16 free fermions in a polyomino of 13 squares

· A · · ·
· B C D E
F G H I ·
J K L M ·

A to M are unit squares. Spinless fermions fill the lowest 16 levels λₙ of the continuum −∇² in their union, which has hard walls. Bound each level and the total energy. Which level is sin πx sin πy?

Bounds are rounded outwards (lower ones down, upper ones up). Gaps and percentages come from the printed bounds.

With area 13, the Li–Yau bound on the sum is 2π×16²/13 ≥ 123.7. Cutting the region into rectangles, and freeing each side that isn't entirely wall, lowers every level. A rectangle's levels are π² times the sum of (half-waves/length)² along x and y:

piece | size | hard on | levels/π²
AB | 1×2 | left, top | (1/2)² + (1/4)² = 5/16; (1/2)² + (3/4)² = 13/16; too high: (1/2)² + (5/4)² = 29/16
CDE | 3×1 | right, top | (1/6)² + (1/2)² = 5/18; (1/2)² + (1/2)² = 1/2; (5/6)² + (1/2)² = 17/18; (7/6)² + (1/2)² = 29/18; too high: (1/6)² + (3/2)² = 41/18
FGHIJKLM | 4×2 | left, right, bottom | (1/4)² + (1/4)² = 1/8; (1/2)² + (1/4)² = 5/16; (1/4)² + (3/4)² = 5/8; (3/4)² + (1/4)² = 5/8; (1/2)² + (3/4)² = 13/16; 1 + (1/4)² = 17/16; (3/4)² + (3/4)² = 9/8; 1 + (3/4)² = 25/16; (1/4)² + (5/4)² = 13/8; (5/4)² + (1/4)² = 13/8; too high: (1/2)² + (5/4)² = 29/16

Hard partitions raise every level:

piece | size | levels/π²
A, E | 1×1 | 1 + 1 = 2; too high: 1 + 2² = 5
BCDGHIKLM | 3×3 | (1/3)² + (1/3)² = 2/9; (1/3)² + (2/3)² = 5/9; (2/3)² + (1/3)² = 5/9; (2/3)² + (2/3)² = 8/9; (1/3)² + 1 = 10/9; 1 + (1/3)² = 10/9; (2/3)² + 1 = 13/9; 1 + (2/3)² = 13/9; (1/3)² + (4/3)² = 17/9; (4/3)² + (1/3)² = 17/9; 1 + 1 = 2; (2/3)² + (4/3)² = 20/9; (4/3)² + (2/3)² = 20/9; too high: 1 + (4/3)² = 25/9
FJ | 1×2 | 1 + (1/2)² = 5/4; 1 + 1 = 2; too high: 1 + (3/2)² = 13/4

Crouzeix–Raviart levels μₙ on triangles of diameter at most h give 1/λₙ ≤ 1/μₙ + (0.1893h)² (Liu). This proves λ₁₈ ≥ 23.6, which lets the Lehmann–Goerisch method turn 17 piecewise polynomial Ritz functions into lower bounds. Level by level, there are four lower bounds and two upper ones:

n | ≥ cut | ≥ enclosing 5×4 box | ≥ Liu | ≥ Lehmann | ≤ Ritz | ≤ partitioned
1 | 1.23 | 1.01 | 1.90 | 1.91388 | 1.91390 | 2.20
2 | 2.74 | 2.19 | 4.01 | 4.03987 | 4.03989 | 5.49
3 | 3.08 | 2.86 | 5.20 | 5.23860 | 5.23862 | 5.49
4 | 3.08 | 4.04 | 6.48 | 6.54049 | 6.54051 | 8.78
5 | 4.93 | 4.16 | 8.32 | 8.41231 | 8.41234 | 10.97
6 | 6.16 | 5.94 | 9.85 | 9.96821 | 9.96826 | 10.97
7 | 6.16 | 6.02 | 10.11 | 10.25096 | 10.25101 | 12.34
8 | 8.01 | 6.93 | 11.88 | 12.01235 | 12.01240 | 14.26
9 | 8.01 | 7.13 | 12.45 | 12.61166 | 12.61173 | 14.26
10 | 9.32 | 8.78 | 13.34 | 13.52948 | 13.52954 | 18.65
11 | 10.48 | 9.10 | 15.14 | 15.36920 | 15.36932 | 18.65
12 | 11.10 | 10.26 | 15.97 | 16.22498 | 16.22509 | 19.74
13 | 15.42 | 10.48 | 17.03 | 17.28205 | 17.28258 | 19.74
14 | 15.90 | 11.44 | 18.31 | 18.58824 | 18.58929 | 19.74
15 | 16.03 | 11.86 | 19.35 | 19.73918 | 19.73922 | 19.74
16 | 16.03 | 12.33 | 20.03 | 20.44229 | 20.44373 | 21.94

Below, bracketing sums the cut and partitioned columns, and the finer Liu row and the last row sum theirs. The other rows are separate runs. Rows with a polynomial degree use Lehmann–Goerisch and Ritz, on meshes that are plain or graded towards the re-entrant corners. Liu's totals are compared with the last upper bound.

method | size | total ≥ | total ≤ | gap/upper | time
bracketing | 3 and 4 pieces | 137 | 223 | 39% | –
Liu, h = 0.50 | 294 edges | 157.7 | – | 18% | 60 ms
Liu, h = 0.13 | 4920 edges | 189.3 | – | 1.5% | 0.8 s
degree 2 | 87 functions | no bound, as Ritz value 17 is 24.35 | 207.0 | – | 6 ms
degree 3 | 208 functions | 188.8 | 193.2 | 2.3% | 20 ms
degree 3, graded | 514 functions | 190.4 | 192.7 | 1.2% | 40 ms
degree 5, graded | 2346 functions | 192.1637 | 192.1675 | 0.0020% | 0.2 s

The function sin πx sin πy vanishes on every grid line, so 2π² = 19.739… is an exact level. Only the enclosure of λ₁₅ contains it, so it is that level, and simple. It has 13 nodal domains, where Courant's theorem allows 15.